Two-electron density-matrix bounds for the borylmethyl cation (H₂BCH₂⁺), (8e, 10o)

The model geometry is C2v, with these bond lengths in Å: B–C 1.48; C–H1, C–H2 1.10; B–H3, B–H4 1.21. Angles: H1–C–B 123°, H3–B–C 120°. Dihedral: H1–C–B–H3 90°. H is the Coulomb Hamiltonian of 8 electrons in the 10 natural orbitals of a ¹A₁ CASSCF/def2-SVP solution, with 3 inner orbitals (3 a₁) kept full. This finite model is defined by its integrals in double precision, and its lower bounds say nothing about the continuum.

Orbitals (C2v labels; main atomic weights):
1 (b₁): σ(C–H); C 2p 60%, H1/H2 1s 36%
2 (a₁): σ(C–H); H1/H2 1s 39%, C 2p 29%, C 2s 28%
3 (a₁): σ(B–H); H3/H4 1s 47%, B 2s 29%
4 (b₂): σ(B–H); B 2p 53%, H3/H4 1s 38%
5 (b₂): σ*(B–H); C 2p 46%, H3/H4 1s 43%
6 (a₁): σ*(C–H, B–H); H1/H2 1s 31%, H3/H4 1s 25%, B 2s 15%
7 (b₁): σ*(C–H); H1/H2 1s 60%, C 2p 35%
8 (a₁): σ*(C–H, B–H); H1/H2 1s 25%, H3/H4 1s 24%, B 2s 21%
9 (b₁): B 2p
10 (b₂): mixed; C 2p 42%, B 2p 34%

The determinant Φ with occupations |2222000000⟩ lies at −64.4598 hartree. E is H's lowest singlet eigenvalue, in millihartree (mEh) from there, and −E will be called the correlation energy. How closely does each positivity condition bound E, and what does it forbid?

Energy bounds are rounded outwards (lower ones down, upper ones up). The gaps and percentages that follow come from the printed numbers, and are rounded down where marked ≥.

⟨H⟩ is linear in the one- and two-electron density matrices (the moments), so its minimum under conditions that every state obeys is a lower bound, here certified in interval arithmetic. The minimizing moments are called the optimum. With annihilators a, occupations n = a†a and their total N, ⟨B†B⟩ ≥ 0 for any linear combination B of monomials aa (D), a†a† (Q) or a†a (G). For aaa (T1) or a†aa (T2), the three-electron terms cancel in ⟨B†B + BB†⟩ ≥ 0. The moments are spin-invariant, and obey the sum rules ⟨X(N − 8)⟩ = ⟨XS_z⟩ = 0 for X = 1 or a†a. So the 8 electrons form 10 singlet and 18 triplet pairs, and the 12 holes 21 and 45. The 755 distinct moments fill blocks of these sizes.
operators | A₁ | A₂ | B₁ | B₂
D, Q, spin 0 | 22 | 9 | 12 | 12
D, Q, spin 1 | 12 | 9 | 12 | 12
G, spin 0 | 34 | 18 | 24 | 24
G, spin 1 | 34 | 18 | 24 | 24
T1, spin 1/2 | 92 | 72 | 83 | 83
T1, spin 3/2 | 28 | 36 | 28 | 28
T2, spin 1/2 | 280 | 216 | 252 | 252
T2, spin 3/2 | 120 | 108 | 111 | 111

H couples Φ by V = 84 mEh to a function with occupations |2220200000⟩ that lies Δ = 988 above it, so those two alone reach about Δ/2 − √(V² + Δ²/4) = −7.1. Full CI (3,588 ¹A₁ functions) gives a state Ψ with the leading weights |2222000000⟩ 0.951, |2220200000⟩ 0.0064, |0222002000⟩ 0.0041, |1122011000⟩ 0.0036, |2211110000⟩ 0.0035, |2202000020⟩ 0.0034 and occupations 1.978, 1.977, 1.975, 1.970, 0.028, 0.018, 0.018, 0.018, 0.009, 0.008. Ψ proves E ≤ −78.808 and is numerically exact, so a lower bound's gap to that is its own slack. Among cheaper upper bounds, CISD (97 functions) gives −75.7, CISDT (473 functions) gives −76.2 and CISDTQ (1,435 functions) gives −78.757.

In the ladder, Pauli caps each spin orbital at one electron. An eigenvalue is the least value of a condition's mean square over B with coefficients of norm 1, and the last column has those below −10⁻⁵ of the next two conditions, at each optimum.
conditions | E ≥ | gap | gap over −E | seconds | eigenvalues
D | −4230 | 4151.192 | 5267% | 0.4 | Q −3.0, G −12
D+Pauli | −3285 | 3206.192 | 4068% | 0.4 | Q −1.0, G −5.9
DQ | −905 | 826.192 | 1048% | 0.4 | G −2.9, T1 −0.50
DG | −97.74 | 18.932 | 24% | 0.6 | Q −0.029, T1 −0.031
DQG | −92.74 | 13.932 | 18% | 0.7 | T1 −0.0079, T2 −0.014
DQG+T1 | −85.55 | 6.742 | 8.6% | 1.3 | T2 −0.0050
DQG+T2 | −79.135 | 0.327 | 0.41% | 12 | T1 −0.00015
DQG+T1+T2 | −79.081 | 0.273 | 0.35% | 14 | –

D alone lets orbital 3 [σ(B–H)] hold 3.96 electrons, and Pauli closes 23% of the D gap.

The D+Pauli optimum violates Q, for example on orbitals 1, 2 [σ(C–H)]. For B = a†₁↑a†₂↓, B†B = (1−n₁↑)(1−n₂↓) = 1 − n₁↑ − n₂↓ + n₁↑n₂↓ has the mean 0.004 in Ψ, but −0.908 in that optimum. In all, Q closes 74% of the D+Pauli gap. Imposing this inequality alone gives E ≥ −2843, or 19% of the gain from Q. All of Q on these 2 orbitals gives E ≥ −2624, or 28% of that gain.

The DQ optimum violates G, for example on orbitals 1 [σ(C–H)] and 6, 8 [σ*(C–H, B–H)]. Take B₁ = a†₁↑a₈↑ and B₂ = a†₁↑a₆↑.
rounded mean of | Ψ | DQ
B₁†B₁ = (1−n₁↑)n₈↑ = n₈↑ − n₁↑n₈↑ | 0.001 | −0.048
B₂†B₂ = (1−n₁↑)n₆↑ = n₆↑ − n₁↑n₆↑ | 0.002 | −0.200
B₁†B₂ = (1 − n₁↑)a†₈↑a₆↑ | −0.001 | −0.548
The last column's −0.200 for B₂ is already impossible, and the cross term makes it worse. For B = B₁ + B₂, ⟨B†B⟩ = −0.048 − 0.200 − 2×0.548 = −1.344, against 0.001 in Ψ. In all, G closes 98% of the DQ gap. Imposing this 2×2 block alone gives E ≥ −903, or 0.2% of the gain from G. All of G on these 3 orbitals gives E ≥ −900, or 0.6% of that gain.

The DG optimum violates Q, for example on orbitals 3, 4 [σ(B–H)] and 5 [σ*(B–H)]. Take B₁ = a†₅↑a†₅↓, B₂ = a†₃↑a†₃↓ and B₃ = a†₄↑a†₄↓.
rounded mean of | Ψ | DG
B₁†B₁ = (1−n₅↑)(1−n₅↓) = 1 − n₅↑ − n₅↓ + n₅↑n₅↓ | 0.981 | 0.968
B₂†B₂ = (1−n₃↑)(1−n₃↓) = 1 − n₃↑ − n₃↓ + n₃↑n₃↓ | 0.008 | 0.016
B₃†B₃ = (1−n₄↑)(1−n₄↓) = 1 − n₄↑ − n₄↓ + n₄↑n₄↓ | 0.009 | 0.015
B₁†B₂ = a₅↓a₅↑a†₃↑a†₃↓ = a†₃↑a†₃↓a₅↓a₅↑ | −0.036 | −0.042
B₁†B₃ = a₅↓a₅↑a†₄↑a†₄↓ = a†₄↑a†₄↓a₅↓a₅↑ | −0.081 | −0.116
B₂†B₃ = a₃↓a₃↑a†₄↑a†₄↓ = a†₄↑a†₄↓a₃↓a₃↑ | 0.006 | −0.010
For B = B₁ + 3B₂ + 5B₃, the last column gives ⟨B†B⟩ = 0.968 + 9×0.016 + 25×0.015 − 6×0.042 − 10×0.116 − 30×0.010 = −0.225, against 0.432 in Ψ. In all, Q closes 26% of the DG gap. Imposing this 3×3 block alone gives E ≥ −97.58, or 3.2% of the gain from Q. All of Q on these 3 orbitals gives E ≥ −97.55, or 3.8% of that gain.

The DQG optimum violates T1, for example on orbitals 1 [σ(C–H)], 7 [σ*(C–H)] and 9 [B 2p]. Take B₁ = a₉↑a₇↓a₇↑ and B₂ = a₉↑a₁↓a₁↑ (braces are anticommutators).
rounded mean of | Ψ | DQG
{B₁†, B₁} = n₇↑n₇↓n₉↑ + (1−n₇↑)(1−n₇↓)(1−n₉↑) = 1 − n₇↑ − n₇↓ − n₉↑ + n₇↑n₇↓ + n₇↑n₉↑ + n₇↓n₉↑ | 0.983 | 0.987
{B₂†, B₂} = n₁↑n₁↓n₉↑ + (1−n₁↑)(1−n₁↓)(1−n₉↑) | 0.010 | 0.001
{B₁†, B₂} = [n₉↑ + (1−n₉↑)]a†₇↑a†₇↓a₁↓a₁↑ = a†₇↑a†₇↓a₁↓a₁↑ | −0.065 | −0.068
In the last column the cross term's size exceeds the Cauchy–Schwarz limit √(0.987×0.001) = 0.031. For B = B₁ + 10B₂, ⟨B†B + BB†⟩ = 0.987 + 100×0.001 − 20×0.068 = −0.273, against 0.683 in Ψ. In all, T1 closes 52% of the DQG gap. Imposing this 2×2 block alone gives E ≥ −92.53, or 2.9% of the gain from T1. All of T1 on these 3 orbitals gives E ≥ −92.52, or 3.1% of that gain.

The DQG optimum violates T2, for example on orbitals 1 [σ(C–H)], 3 [σ(B–H)] and 9 [B 2p]. Take B₁ = a†₉↓a₃↓a₁↑ and B₂ = a†₃↑a₉↑a₁↑.
rounded mean of | Ψ | DQG
{B₁†, B₁} = n₁↑n₃↓(1−n₉↓) + (1−n₁↑)(1−n₃↓)n₉↓ = n₉↓ + n₁↑n₃↓ − n₁↑n₉↓ − n₃↓n₉↓ | 0.976 | 0.987
{B₂†, B₂} = n₁↑(1−n₃↑)n₉↑ + (1−n₁↑)n₃↑(1−n₉↑) | 0.013 | 0.003
{B₁†, B₂} = [n₁↑ + (1−n₁↑)]a†₃↑a†₃↓a₉↓a₉↑ = a†₃↑a†₃↓a₉↓a₉↑ | −0.058 | −0.086
In the last column the cross term's size exceeds the Cauchy–Schwarz limit √(0.987×0.003) = 0.054. For B = B₁ + 8B₂, ⟨B†B + BB†⟩ = 0.987 + 64×0.003 − 16×0.086 = −0.197, against 0.880 in Ψ. In all, T2 closes 98% of the DQG gap. Imposing this 2×2 block alone gives E ≥ −92.66, or 0.6% of the gain from T2. All of T2 on these 3 orbitals gives E ≥ −92.18, or 4.1% of that gain.

The DQG+T1 optimum violates T2, for example on orbitals 1 [σ(C–H)] and 9 [B 2p]. For B = a†₉↓a₉↑a₁↑, {B†, B} = n₁↑n₉↑(1−n₉↓) + (1−n₁↑)(1−n₉↑)n₉↓ = n₉↓ + n₁↑n₉↑ − n₁↑n₉↓ − n₉↑n₉↓ has the mean 0.0001 in Ψ, but −0.0007 in that optimum. In all, T2 closes 96% of the DQG+T1 gap. Imposing this inequality alone gives E ≥ −85.48, or 1.1% of the gain from T2. All of T2 on these 2 orbitals gives E ≥ −85.48, or 1.1% of that gain.

The optima's moments, here and above, are uncertified. In this selection, n with no arrow counts both spins, and S is an orbital's spin.
rounded mean of | Ψ | DQG+T1+T2 | DQG+T1 | DQG | DQ
n₁ | 1.978 | 1.978 | 1.974 | 1.974 | 0.999
n₂ | 1.977 | 1.977 | 1.974 | 1.974 | 0.999
n₃ | 1.975 | 1.974 | 1.972 | 1.968 | 1.000
n₄ | 1.970 | 1.970 | 1.964 | 1.948 | 0.968
n₅ | 0.028 | 0.029 | 0.035 | 0.040 | 0.605
n₆ | 0.018 | 0.018 | 0.019 | 0.022 | 0.924
n₇ | 0.018 | 0.018 | 0.020 | 0.020 | 0.144
n₈ | 0.018 | 0.018 | 0.019 | 0.021 | 0.931
n₉ | 0.009 | 0.010 | 0.012 | 0.017 | 0.997
n₁₀ | 0.008 | 0.009 | 0.011 | 0.015 | 0.433
a†₅↑a†₅↓a₄↓a₄↑ | −0.081 | −0.081 | −0.090 | −0.104 | −0.015
a†₇↑a†₇↓a₁↓a₁↑ | −0.065 | −0.065 | −0.072 | −0.068 | 0.000
a†₉↑a†₉↓a₃↓a₃↑ | −0.058 | −0.059 | −0.070 | −0.086 | −0.020
S₃·S₄ | −0.005 | −0.005 | −0.004 | −0.003 | −0.119
S₁·S₂ | −0.005 | −0.005 | −0.005 | −0.003 | 0.015

So −79.081 ≤ E ≤ −78.808. CISD provably holds at least 75.7/92.74 ≥ 81.6% of the correlation energy by DQG, and 75.7/79.081 ≥ 95.7% by DQG+T1+T2.